The transverse-field Ising model on a ring of 6 with one edge capped, at Γ = 4

With Pauli matrices on 7 sites, H = C − Γ Σ Xᵢ and C = Σ J ZᵢZⱼ over 8 bonds:
J = 2 on 3–4, 4–5, 5–6
J = 1 on 1–2, 1–7, 2–7
J = −1 on 1–6, 2–3
Bound the lowest energy E₀.

Bounds are rounded outwards (lower ones down, upper ones up), and the values g(b) are rounded down before they are summed. Errors come from the printed bounds.

C is least, −9, in 4 configurations, such as {2,3,5} down, which frustrates 1–7. So −9 − 7×4 = −37 ≤ E₀ ≤ −28, the energy with every X = 1. Give each site half of its bonds' energy, of size at most ½Σ|J|. Xᵢ anticommutes with that, so E₀ ≥ −√(4² + 1²) − 4×√(4² + 1.5²) − 2×√(4² + 2²) ≥ −30.156.

No off-diagonal element is positive, so E₀ ≥ min Hψ/ψ over configurations, for any ψ > 0 (Barta). Take ψ = r^(C/2) with r = 0.8873. If flipping site i raises C by 2bᵢ, then Hψ/ψ = Σ g(bᵢ) with g(b) = −b/2 − 4×0.8873ᵇ, which is at least −4.48 at b = 4, −4.295 at 3, −4.15 at 2, −4.05 at 1, −4 at 0, −4.009 at −1, −4.081 at −2, −4.226 at −3, −4.454 at −4. The worst configuration at each value of C:
C | configurations | down spins of the worst | Hψ/ψ
−9 | 4 | {2,3,5} | 2g(4) + 3g(3) + g(1) + g(0) ≥ −29.895
−7 | 4 | {1,2,3,5} | 2g(4) + g(3) + g(2) + 2g(1) + g(−1) ≥ −29.514
−5 | 10 | {1,3,5} | 2g(4) + 3g(1) + g(0) + g(−1) ≥ −29.119
−3 | 28 | {3,5} | 2g(4) + g(3) + g(1) + g(−1) + g(−2) + g(−3) ≥ −29.621
−1 | 24 | {2,3} | 2g(3) + g(1) + 2g(0) + g(−1) + g(−4) ≥ −29.103
1 | 12 | {1,2,3} | g(3) + g(2) + g(1) + g(0) + g(−1) + g(−3) + g(−4) ≥ −29.184
3 | 20 | {3,4,6} | g(4) + g(1) + g(0) + g(−2) + 3g(−3) ≥ −29.289
5 | 20 | {1,3,4,5,6} | g(3) + g(0) + 2g(−1) + g(−3) + 2g(−4) ≥ −29.447
7 | 4 | {1,2} | g(2) + 2g(−1) + 2g(−3) + 2g(−4) ≥ −29.528
11 | 2 | {3,4,5,6} | g(−2) + 4g(−3) + 2g(−4) ≥ −29.893
So Barta's bound is E₀ ≥ −29.895.

The eigenvector certifies −29.05045 ≤ E₀ ≤ −29.05044. It has mean X ≈ 0.96, and weight ≈ 0.094 on the 4 minima of C. Optimized Barta and Rayleigh bounds, with sizes counted after symmetry, and errors from that upper end relative to the 1.05044 that it gains below −28:
  log ψ ∝ C (1 parameter): −29.891 (80%) and −29.038 (1.2%)
  a weight per bond (5 parameters): −29.778 (69%) and −29.039 (1.1%)
  + ZᵢZⱼ at distance 2 (9 parameters): −29.185 (13%) and −29.04997 (0.045%)
  + all ZᵢZⱼ (12 parameters): −29.076 (2.4%) and −29.05042 (<0.01%)
  + any function of each bᵢ (13 parameters): −29.071 (2.0%) and −29.05043 (<0.01%)
Minimizing ⟨H⟩ subject only to ⟨O†O⟩ ≥ 0 needs no enumeration. It gives −29.074 (2.2%; 40 moments) with O spanned by 1 and single Paulis, −29.074 (2.2%; 71 moments) with bond ZZ too and −29.05054 (<0.01%; 340 moments, 0.3 s) with all bond strings.

The two simple lower bounds at other fields, each retuned, with wC shared out among the sites and the rest bounded by C's minimum:
Γ | w | anticommutation ≥ | r | Barta ≥ | E₀ ≤
0.25 | 0.25 | −10.03 | 0.48 | −9.48 | −9.32
1 | 0.9 | −13.09 | 0.69 | −12.13 | −11.23
3 | 1 | −23.79 | 0.856 | −23.44 | −22.40
10 | 1 | −70.90 | 0.9518 | −70.80 | −70.42